Critical couplings of the finite-range well (1 − r²)²/√r, from Birman–Schwinger traces

In the continuum in three dimensions, H = −∇² − g v(r) (ħ = 1, mass ½), with v(r) = (1 − r²)²/√r for r < 1 and v = 0 beyond. Bound states with ℓ = 0 appear at couplings g₁ < g₂ < …. Bound the first two from the sums Tₙ = Σⱼ gⱼ⁻ⁿ, then repeat for ℓ = 1 and for ℓ = 2.

Bounds are rounded outwards (lower ones down, upper ones up). Percentages come from the printed numbers.

At zero energy the radial function is f, with f″ + 2f′/r = −g v f and f(0) = 1. It joins 1/r at r = 1 when the Jost function D(g) = f(1) + f′(1) vanishes. In f = Σ(−g)ⁿfₙ, with f₀ = 1, the step from v fₙ to fₙ₊₁ turns r^p into r^(p+2)/((p + 2)(p + 3)). With D = Σ(−g)ⁿdₙ, so that dₙ₊₁ = ∫₀¹ r v fₙ dr:

v f₀ = 1/√r − 2r^(3/2) + r^(7/2)
f₁ = 4r^(3/2)/15 − 8r^(7/2)/63 + 4r^(11/2)/143
d₁ = 2/3 − 4/7 + 2/11 = 64/231 ≈ 0.2770563
v f₁ = 4r/15 − 208r³/315 + 24712r⁵/45045 − 1648r⁷/9009 + 4r⁹/143
f₂ = r³/45 − 104r⁵/4725 + 3089r⁷/315315 − 824r⁹/405405 + r¹¹/4719
d₂ = 4/45 − 208/1575 + 24712/315315 − 1648/81081 + 4/1573 = 2718208/156080925 ≈ 0.01741538
d₃ ≈ 0.0004737877, d₄ ≈ 7.164284×10⁻⁶, d₅ ≈ 6.887206×10⁻⁸

Decimals are shown rounded, and later steps use unrounded values. D is the determinant Π(1 − g/gⱼ) of a positive kernel, so T₁ = d₁, T₂ = d₁T₁ − 2d₂, and so on by Newton's identities:

T₂ = 4096/53361 − 5436416/156080925 = 84992/2027025 ≈ 0.04192943
T₃ ≈ 0.011616811 − 0.004825039 + 0.001421363 ≈ 0.008213135
T₄ ≈ 0.002275501 − 0.0007302168 + 0.0001312659 − 0.00002865713 ≈ 0.001647893
T₅ ≈ 0.0003317493

Positivity means Tₙ^(−1/n) < g₁ < Tₙ₋₁/Tₙ. By Bonferroni's inequalities, the first zero of D cut off at order n is a lower bound for odd n and an upper one for even n. A validated node count gives 4.9641903 < g₁ < 4.9641904, and brackets give each printed bound's relative error, from the middle of that interval.

n | Tₙ^(−1/n) | Tₙ₋₁/Tₙ | zero at order n
1 | 3.60 (27%) | none | 3.60 (27%)
2 | 4.883 (1.6%) | 6.61 (33%) | 5.54 (12%)
3 | 4.9563 (0.16%) | 5.11 (2.9%) | 4.934 (0.61%)
4 | 4.96326 (0.019%) | 4.985 (0.42%) | 4.9657 (0.030%)
5 | 4.96407 (0.0024%) | 4.9673 (0.063%) | 4.964141 (0.00099%)

Four traces also define a 2×2 Ritz problem, (T₁ − gT₂)(T₃ − gT₄) = (T₂ − gT₃)², or g² − 68.42311g + 315.5781 = 0. Its roots G₁ ≈ 4.9737 and G₂ ≈ 63.449 give g₁ ≤ 4.9737, 2.2 times closer than T₃/T₄, and g₂ ≤ 63.5. Taking G₂⁻⁴ ≈ 6.17×10⁻⁸ out of T₄ raises that trace's bound from 4.963268 to g₁ ≥ 4.963314, which removes 5.0% of its error. Taking G₁⁻² ≈ 0.040424 out of T₂ gives g₂ ≥ 25.7, which is 15% below the node count's g₂ ≈ 30.266.

For ℓ = 1, the divisor is (p + 2)(p + 5) and D = f(1) + f′(1)/3:
v f₀ = 1/√r − 2r^(3/2) + r^(7/2)
f₁ = 4r^(3/2)/27 − 8r^(7/2)/91 + 4r^(11/2)/187
d₁ = 2/9 − 4/21 + 2/33 = 64/693 ≈ 0.09235209
v f₁ = 4r/27 − 944r³/2457 + 158680r⁵/459459 − 2224r⁷/17017 + 4r⁹/187
f₂ = 2r³/243 − 118r⁵/12285 + 15868r⁷/3216213 − 556r⁹/459459 + 2r¹¹/14399
d₂ = 4/243 − 944/36855 + 158680/9648639 − 2224/459459 + 4/6171 ≈ 0.003100574
d₃ ≈ 0.00005434598, d₄ ≈ 5.862091×10⁻⁷
T₂ = 4096/480249 − 9872384/1592025435 = 48128/20675655 ≈ 0.002327762
T₃ ≈ 0.000214973673 − 0.000286344457 + 0.000163037932 ≈ 0.00009166715
T₄ ≈ 8.46565289×10⁻⁶ − 7.21739675×10⁻⁶ + 5.01896472×10⁻⁶ − 2.34483641×10⁻⁶ ≈ 3.922384×10⁻⁶
Then g² − 204.6171g + 4188.499 = 0, so 22.471 ≤ g₁ ≤ 23.08 and, from T₂, 47.1 ≤ g₂ ≤ 182.

For ℓ = 2, the divisor is (p + 2)(p + 7) and D = f(1) + f′(1)/5:
v f₀ = 1/√r − 2r^(3/2) + r^(7/2)
f₁ = 4r^(3/2)/39 − 8r^(7/2)/119 + 4r^(11/2)/231
d₁ = 2/15 − 4/35 + 2/55 = 64/1155 ≈ 0.05541126
v f₁ = 4r/39 − 1264r³/4641 + 4328r⁵/17017 − 400r⁷/3927 + 4r⁹/231
f₂ = r³/234 − 632r⁵/116025 + 1082r⁷/357357 − 200r⁹/247401 + r¹¹/10164
d₂ = 4/585 − 1264/116025 + 4328/595595 − 80/35343 + 4/12705 = 1115648/884458575 ≈ 0.001261391
d₃ ≈ 0.00001619380, d₄ ≈ 1.348583×10⁻⁷
T₂ = 4096/1334025 − 2231296/884458575 = 44032/80405325 ≈ 0.0005476254
T₃ ≈ 0.0000303446121 − 0.0000698952535 + 0.0000485813967 ≈ 9.030755×10⁻⁶
T₄ ≈ 5.004055×10⁻⁷ − 6.907697×10⁻⁷ + 8.973187×10⁻⁷ − 5.394334×10⁻⁷ ≈ 1.675211×10⁻⁷
Then g² − 425.8604g + 19688.36 = 0, so 49.43 ≤ g₁ ≤ 52.8 and, from T₃, 76 ≤ g₂ ≤ 374.

In these two cases node counts give g₁ ≈ 22.569 and 50.134, and g₂ ≈ 63.051 and 105.48, so g₂/g₁ goes from 6.10 to 2.79 and 2.10. Bargmann's 1/T₁ now falls short of g₁ by 52% and 64%, and T₂^(−1/2) by 8.2% and 15%. These intervals don't order the second ℓ = 0 level and the first ℓ = 2 level, which the node count puts at g ≈ 30.266 and 50.134.